Band minimum with Rashba spin–orbit coupling, in a hexagonal lattice with plane group p6mm

A spin-½ particle in the infinite plane has H = p² + 1.5 p₁σy − 1.5 p₂σx + V, where p₁ and p₂ are the components of −i∇ along ∇x and across it (on the side of ∇y), and

V = 1.5 C₁ + 1.5 C₂
C₁ = cos(3x − 2y) + cos(3x − y) + cos(2x − 3y) + cos(2x + y) + cos(x − 3y) + cos(x + 2y)
C₂ = cos 3x + cos 3y + cos(3x − 3y)

The coordinates are the phases bᵢ·r of the cell's reciprocal basis, so ∇² = ∂x² + ∂x∂y + ∂y², with energies in units of ħ²b₁²/2m. Reciprocal vectors G = (h, j) have integer entries, and |G|² = h² + hj + j². Bound its least energy E₁ over all Bloch vectors.

Bounds are rounded outwards (lower ones down, upper ones up), and squared distances and the terms in a sum's upper bound are rounded up. Percentages come from the printed numbers.

Term by term V ≥ −(1.5×6 + 1.5×3) = −13.5, and subdividing the cell proves V ≥ v = −5.6. First bound E₀, the least energy of p² + V, whose eigenfunction is positive and so fully symmetric.

function | t = p² | mean square
f₁ = 1 | 0 | 1
f₂ = cos(3x − 2y) + cos(3x − y) + cos(2x − 3y) + cos(2x + y) + cos(x − 3y) + cos(x + 2y) | 7 | 3
f₃ = cos 3x + cos 3y + cos(3x − 3y) | 9 | 3/2

C₁f₁ = f₂
C₂f₁ = f₃
Vf₁ = 1.5 f₂ + 1.5 f₃

So f₁ has energy θ = 0, and squared couplings (after normalization) w₂ = 1.5²×3 = 6.75 and w₃ = 1.5²×(3/2) = 3.375. Orthogonal to f₁, p² + V ≥ t + v ≥ 1 − 5.6 = −4.6. By the Schur complement, any E below −4.6 with Σ w/(t + v − E) ≤ θ − E is a lower bound. At E = −4.601 the sum is 6.75/6.001 + 3.375/8.001 ≤ 1.1249 + 0.4219 = 1.5468, and θ − E = 4.601, so E₀ ≥ −4.601. V averages 1.5 in f₂, so f₁ + u f₂ has energy (9 u + 25.5 u²)/(1 + 3 u²), and u = −0.16 gives E₀ ≤ −0.731. More functions give −1.4880 ≤ E₀ ≤ −1.4879.

Without V the least energy is min [p² − 1.5 |p|] = −0.5625, so E₁ ≥ −6.163. Multiplying the minimizing spinor plane wave by that eigenfunction gives E₁ ≤ E₀ − 0.5625 ≤ −2.050. Completing squares, H = (p₁ + 0.75σy)² + (p₂ − 0.75σx)² − 1.125 + V. A gauge field, even a matrix one, can't bring the kinetic energy below that of the spinor's modulus, so this diamagnetic inequality gives E₁ ≥ E₀ − 1.125 ≥ −2.613. Or give a share s of p² to the spin terms and the rest to V, and add the two parts' least energies. These rows include the best of s = 0.1, 0.2, …, 0.9:

s | spin part ≥ | lattice part ≥ | E₁ ≥
0.3 | −1.875 | −1.989 | −3.864
0.5 | −1.125 | −2.435 | −3.560
0.7 | −0.804 | −3.028 | −3.832

V's symmetries, with the spin turned to match, and time reversal leave 1/12 of the zone, a triangle with corners Γ = (0, 0), M = (1/2, 0) and K = (1/3, 1/3). Keep 374 spinor waves, and use H ≥ p² − 1.5 |p| − 5.6 on the rest, with |p| ≥ |G| − max |k|, in a Schur complement at energy 0.4, to get a lower matrix. Cut the domain into cells, and let μ be the lower matrix's least eigenvalue at k, which is at most the lowest band there. For any point c, μ − |k − c|² is concave in k, so its least value at the corners bounds the whole cell. With rounded entries, eight triangles give E₁ ≥ −2.332:

corners | μ there | c | squared distance to c | least difference
Γ, (1/4, 0), (1/12, 1/12) | −2.311, −2.316, −2.314 | (0.13, 0) | 0.017, 0.015, 0.006 | −2.331
(1/12, 1/12), (1/4, 0), (1/6, 1/6) | −2.314, −2.316, −2.316 | (0.17, 0.08) | 0.008, 0.007, 0.008 | −2.324
(1/6, 1/6), (1/3, 1/12), (1/4, 1/4) | −2.316, −2.315, −2.315 | (0.25, 0.17) | 0.008, 0.008, 0.007 | −2.324
(1/4, 0), (1/3, 1/12), (1/6, 1/6) | −2.316, −2.315, −2.316 | (0.25, 0.08) | 0.007, 0.008, 0.008 | −2.324
(1/4, 0), M, (1/3, 1/12) | −2.316, −2.314, −2.315 | (0.37, 0) | 0.015, 0.017, 0.006 | −2.331
(1/4, 1/4), (1/3, 1/12), K | −2.315, −2.315, −2.313 | (0.33, 0.2) | 0.005, 0.014, 0.019 | −2.332
(1/3, 1/12), (5/12, 1/6), K | −2.315, −2.314, −2.313 | (0.33, 0.2) | 0.014, 0.006, 0.019 | −2.332
(1/3, 1/12), M, (5/12, 1/6) | −2.315, −2.314, −2.314 | (0.41, 0.08) | 0.006, 0.008, 0.009 | −2.323

Ritz's value at (1/4, 0) gives E₁ ≤ −2.3141. The slack is the distance to the best upper bound, as a share of E₀ − E₁ ≈ 0.826. Now bisect the worst cell repeatedly, each half keeping its parent's bound if that is better. Here the corner values and distances aren't rounded.

method | E₁ ≥ | slack | time
diamagnetic | −2.613 | 36% | –
sharing, s = 0.5 | −3.560 | 151% | –
one triangle | −2.395 | 9.8% | 0.2 s
eight triangles | −2.330 | 1.9% | 2.7 s
30 triangles | −2.3190 | 0.59% | 9.9 s
120 triangles | −2.3159 | 0.22% | 35 s
500 triangles | −2.3155 | 0.17% | 140 s

So −2.3155 ≤ E₁ ≤ −2.3141. At Γ the band is at least −2.3107, so the minimum isn't there. The spin terms gain between 1.46 and 1.48 times what they do without V. At other couplings:

spin–orbit terms times | E₀ − E₁ | without V | a near-best k
0.5 | [0.239, 0.240] | 0.141 | (0.25, 0.25)
1 | [0.826, 0.828] | 0.563 | (0.25, 0)
1.5 | [1.971, 1.974] | 1.266 | (0.33, 0.33)